Ising ring of five spins with a staggered mode

With Pauli matrices X, Y, Z, and no cut-off on the quanta, whose energy is the unit,
H = h + a†a + gV(a + a†), g = 0.5,
h = X₁ + X₂ + X₃ + X₄ + X₅ − 0.5(Z₁Z₂ + Z₁Z₅ + Z₂Z₃ + Z₃Z₄ + Z₄Z₅),
V = X₁ − X₂ + X₃ + X₄ − X₅.
Enclose the lowest energy E.

Bounds are rounded outwards (lower ones down, upper ones up). Gaps come from the printed numbers.

h has the lowest level −5.325. With |A|² = A†A, dropping |a + gV|² leaves h − 0.25V² ≥ −7.454, where
V² = 5 − 2(X₁X₂ − X₁X₃ − X₁X₄ + X₁X₅ + X₂X₃ + X₂X₄ − X₂X₅ − X₃X₄ + X₃X₅ + X₄X₅).
The bound ignores the commutators
C = [h, V] = −i(Y₁Z₂ − Z₁Y₂ + Y₁Z₅ − Z₁Y₅ − Y₂Z₃ + Z₂Y₃ + Y₃Z₄ + Z₃Y₄ + Y₄Z₅ − Z₄Y₅),
D = [V, C] = 4(Y₁Y₂ + Z₁Z₂ + Y₁Y₅ + Z₁Z₅ + Y₂Y₃ + Z₂Z₃ − Y₃Y₄ + Z₃Z₄ + Y₄Y₅ + Z₄Z₅),
C†C = 10 − 2(X₁X₂ − Y₁Y₃ − Z₁Z₃ − Y₁Y₄ − Z₁Z₄ + X₁X₅ + X₂X₃ + Y₂Y₄ − Z₂Z₄ − Y₂Y₅ − Z₂Z₅ − X₃X₄ + Y₃Y₅ − Z₃Z₅ + X₄X₅) + 2(Y₁Z₂Y₃Z₄ + Y₁Z₂Z₃Y₄ − Z₁Y₂Y₃Z₄ − Z₁Y₂Z₃Y₄ − Y₁Y₂Z₃Z₅ + Y₁Z₂Y₃Z₅ + Z₁Y₂Z₃Y₅ − Z₁Z₂Y₃Y₅ + Y₁Z₂Y₄Z₅ − Y₁Z₂Z₄Y₅ − Z₁Y₂Y₄Z₅ + Z₁Y₂Z₄Y₅ + Y₁Y₃Z₄Z₅ + Y₁Z₃Y₄Z₅ − Z₁Y₃Z₄Y₅ − Z₁Z₃Y₄Y₅ − Y₂Z₃Y₄Z₅ + Y₂Z₃Z₄Y₅ + Z₂Y₃Y₄Z₅ − Z₂Y₃Z₄Y₅).

Eigenstates have ⟨[H, Va]⟩ = ⟨(C − V)a − gV²⟩ = 0. Adding cg times this and its adjoint turns the square into |a + g(1 − c)V − gcC|², and leaves h − g²[(1 + c²)V² − c(1 − c)D + c²C†C]. Its lowest level, a lower bound on E for any c, is at least −7.427 at c = 0.02, −7.418 at 0.03, −7.410 at 0.05, −7.444 at 0.1 and −7.551 at 0.15 (near the best of eleven values tried, 20 ms in all). For c = 0.05 the operator is
h − 0.250625V² + 0.011875D − 0.000625C†C = −1.259375 + X₁ + X₂ + X₃ + X₄ + X₅ + 0.5025(X₁X₂ + X₁X₅ + X₂X₃ − X₃X₄ + X₄X₅) + 0.0475(Y₁Y₂ + Y₁Y₅ + Y₂Y₃ − Y₃Y₄ + Y₄Y₅) − 0.4525(Z₁Z₂ + Z₁Z₅ + Z₂Z₃ + Z₃Z₄ + Z₄Z₅) − 0.50125(X₁X₃ + X₁X₄ − X₂X₄ + X₂X₅ − X₃X₅) − 0.00125(Y₁Y₃ + Z₁Z₃ + Y₁Y₄ + Z₁Z₄ − Y₂Y₄ + Z₂Z₄ + Y₂Y₅ + Z₂Z₅ − Y₃Y₅ + Z₃Z₅) − 0.00125(Y₁Z₂Y₃Z₄ + Y₁Z₂Z₃Y₄ − Z₁Y₂Y₃Z₄ − Z₁Y₂Z₃Y₄ − Y₁Y₂Z₃Z₅ + Y₁Z₂Y₃Z₅ + Z₁Y₂Z₃Y₅ − Z₁Z₂Y₃Y₅ + Y₁Z₂Y₄Z₅ − Y₁Z₂Z₄Y₅ − Z₁Y₂Y₄Z₅ + Z₁Y₂Z₄Y₅ + Y₁Y₃Z₄Z₅ + Y₁Z₃Y₄Z₅ − Z₁Y₃Z₄Y₅ − Z₁Z₃Y₄Y₅ − Y₂Z₃Y₄Z₅ + Y₂Z₃Z₄Y₅ + Z₂Y₃Y₄Z₅ − Z₂Y₃Z₄Y₅).

The adiabatic bound works with the coordinate q = (a + a†)/2 instead. The zero-point energy of an oscillator of frequency κ gives a†a ≥ (1 − κ²)q² − (1 − κ)/2, and what is left can be minimized at each q. The lowest level of h + qV is concave in q, so it lies above its chords, and its slope is at most 5 in size. At q = −3.2, −2.8, …, 3.2 it is at least −15.107, −13.125, −11.15, −9.19, −7.266, −5.516, −4.781, −4.975, −5.326, −5.708, −6.113, −7.256, −9.184, −11.148, −13.124, −15.107, −17.094. With κ = 0.05 the worst piece is −1.226 − 4.9575q + 0.9975q² − 0.475, at q ≈ 2.485, so E ≥ −7.861. A finer and wider grid gives −7.860 at κ = 0.05, and a coherent state at q = 2.5 gives E ≤ −7.368.

Ritz gives −5.522 with 1 quantum, −5.563 with 2, −5.948 with 4, −7.053 with 8 and −7.3722 with 16. From below, E ≥ x if every 32×32 pivot Fₙ = h + n − x − (n + 1)g²VFₙ₊₁⁻¹V is positive, where a completed square shows Fₙ ≥ n/2 for large n. With that and Ritz at 38 quanta, E is in [−7.3738007, −7.3738006] (0.1 s). Relative to the shift from h's level (≈ 2.05) the gaps are 3.9% (square), 1.8% (commutator) and 24% (adiabatic).

uncertified means | h | V² | D | C†C
lowest level at c = 0 | −1.43 | 24.08 | 6.58 | 18.85
at c = 0.05 | −1.34 | 24.41 | 5.26 | 19.31
Ritz state, with ⟨a†a⟩ ≈ 6.1 | −1.25 | 24.68 | 3.95 | 20.00

As g varies, with the lower bounds on the left:
g | square | commutator (c) | adiabatic (κ) | E | coherent state
0.125 | −5.345 | −5.342 (0.15) | −5.447 (0.88) | [−5.340, −5.339] | −5.338
0.25 | −5.403 | −5.389 (0.15) | −5.579 (0.75) | [−5.384, −5.383] | −5.380
0.375 | −5.530 | −5.477 (0.15) | −5.777 (0.4) | [−5.461, −5.460] | −5.449
0.5 | −7.454 | −7.410 (0.05) | −7.860 (0.05) | [−7.374, −7.373] | −7.368
0.75 | −15.152 | −15.133 (0.02) | −15.617 (0) | [−15.118, −15.117] | −15.116
1 | −26.051 | −26.041 (0.01) | −26.531 (0) | [−26.031, −26.030] | −26.030